The spectral gap from a supersymmetric partner

(a) On the line let W = −(3/2)e^(−2x) + (1/4)e^x and H₋ = −d²/dx² + W² − W′. Bound the gap Δ above its ground state.
(b) As in (a), with W = −(3/2)e^(−2x) + (1/2)e^x.

Bounds are rounded outwards (lower ones down, upper ones up). Percentages come from the rounded numbers as printed.

(a) With Q = d/dx + W, H₋ = Q†Q annihilates the normalizable exp(−∫W). QQ† has the same spectrum without that zero, so Δ is the lowest level of H = QQ† = −d²/dx² + V, with V = W² + W′. Put y = e^(−x) > 0, so that y′ = −y and V = 9y⁴/4 + 3y² − 3y/4 + 1/(4y) + 1/(16y²).

As H = H₋ + 2W′ and
  y(2W′ − 15/7) = 6y³ − 15y/7 + 1/2 = 6y(y − 1/3)² + 4(y − 59/168)² + 47/7056 ≥ 0
the Bakry–Émery bound is Δ ≥ 15/7 > 2.14.

For real w(x), integrating ‖ψ′ + wψ‖² by parts gives H = A†A + U, with A = d/dx + w and U = V + w′ − w². As A†A ≥ 0, Δ ≥ inf U, and a number lies under U if the difference can be written with no negative term.

With w = by + a, U = 9y⁴/4 + (3 − b²)y² − (2ab + b + 3/4)y − a² + 1/(4y) + 1/(16y²), and inf U is largest near a = 1.42 and b = −3.85. For w = 4/3 − 11y/3,
  w′ = 11y/3 and w² = 121y²/9 − 88y/9 + 16/9
  U = 9y⁴/4 − 94y²/9 + 457y/36 − 16/9 + 1/(4y) + 1/(16y²)
  y²(U − 31/12) = 9y⁶/4 − 94y⁴/9 + 457y³/36 − 157y²/36 + y/4 + 1/16 = (y − 1/3)²[(y − 1)²(9y²/4 + 6y + 1/18) + 19y/108 + 421/1053] + (320/1053)(y − 19/96)² ≥ 0
so Δ ≥ 31/12 > 2.58.

No orthogonality is needed for an upper bound on the partner. Take ψ = φ = y^(5/2) e^(−6y), so that ψ′/φ = 6y − 5/2. Averaging over the normalized φ², ⟨yⁿ⁺¹⟩/⟨yⁿ⟩ = (n + 5)/12, so ⟨1/y²⟩ = 12, ⟨1/y⟩ = 3, ⟨y⟩ = 5/12, ⟨y²⟩ = 5/24 and ⟨y⁴⟩ = 35/432. Then
  kinetic = ⟨36y² − 30y + 25/4⟩ = 15/2 − 25/2 + 25/4 = 5/4
  potential = ⟨9y⁴/4 + 3y² − 3y/4 + 1/(4y) + 1/(16y²)⟩ = 35/192 + 5/8 − 5/16 + 3/4 + 3/4 = 383/192
and Δ ≤ 5/4 + 383/192 = 623/192 < 3.25.

So 2.58 ≤ Δ ≤ 3.25, a gap of 21% of Δ itself. Numerically (uncertified) Δ ≈ 3.130. On the same scale the lower bounds 2.14 and 2.58 miss it by 32% and 18%, and the upper by 3.8%.

(b) Put y = e^(−x) > 0, so that y′ = −y and V = 9y⁴/4 + 3y² − 3y/2 + 1/(2y) + 1/(4y²).

As H = H₋ + 2W′ and
  y(2W′ − 27/8) = 6y³ − 27y/8 + 1 = 6y(y − 1/2)² + 6(y − 13/32)² + 5/512 ≥ 0
the Bakry–Émery bound is Δ ≥ 27/8 = 3.375.

With w = by + a, U = 9y⁴/4 + (3 − b²)y² − (2ab + b + 3/2)y − a² + 1/(2y) + 1/(4y²), and inf U is largest near a = 2.19 and b = −4.28. For w = 11/5 − 43y/10,
  w′ = 43y/10 and w² = 1849y²/100 − 473y/25 + 121/25
  U = 9y⁴/4 − 1549y²/100 + 543y/25 − 121/25 + 1/(2y) + 1/(4y²)
  y²(U − 33/8) = 9y⁶/4 − 1549y⁴/100 + 543y³/25 − 1793y²/200 + y/2 + 1/4 = (y − 5/4)²[(y − 5/12)²(9y²/4 + 15y/2 + 733/800) + 83y/2400 + 107/115200] + 161y²/5120 + 23y/5120 ≥ 0
so Δ ≥ 33/8 = 4.125.

With w = ky + b + a/y, U = 9y⁴/4 + (3 − k²)y² − (2bk + k + 3/2)y − 2ak − b² + (−2ab + a + 1/2)/y + (1/4 − a²)/y², and inf U is largest near a = 0.467, b = 0.894 and k = −3.23. For w = −16y/5 + 43/50 + 12/(25y),
  w′ = 16y/5 + 12/(25y) and w² = 256y²/25 − 688y/125 − 5831/2500 + 516/(625y) + 144/(625y²)
  U = 9y⁴/4 − 181y²/25 + 1801y/250 + 5831/2500 + 193/(1250y) + 49/(2500y²)
  y²(U − 229/50) = 9y⁶/4 − 181y⁴/25 + 1801y³/250 − 5619y²/2500 + 193y/1250 + 49/2500 = (y − 3/10)²[(y − 5/6)²(9y²/4 + 51y/10 + 15201/50000) + 49y²/50000 + 2041y/30000] + 361y/200000 + 479/800000 ≥ 0
so Δ ≥ 229/50 = 4.58.

Take ψ = φ = y^(7/2) e^(−6y), so that ψ′/φ = 6y − 7/2. Averaging over the normalized φ², ⟨yⁿ⁺¹⟩/⟨yⁿ⟩ = (n + 7)/12, so ⟨1/y²⟩ = 24/5, ⟨1/y⟩ = 2, ⟨y⟩ = 7/12, ⟨y²⟩ = 7/18 and ⟨y⁴⟩ = 35/144. Then
  kinetic = ⟨36y² − 42y + 49/4⟩ = 14 − 49/2 + 49/4 = 7/4
  potential = ⟨9y⁴/4 + 3y² − 3y/2 + 1/(2y) + 1/(4y²)⟩ = 35/64 + 7/6 − 7/8 + 1 + 6/5 = 2917/960
and Δ ≤ 7/4 + 2917/960 = 4597/960 < 4.789.

So 4.580 ≤ Δ ≤ 4.789, a gap of 4.5% of Δ itself. Numerically (uncertified) Δ ≈ 4.6949. On the same scale the lower bounds 3.375, 4.125 and 4.580 miss it by 28%, 12% and 2.4%, and the upper by 2.0%.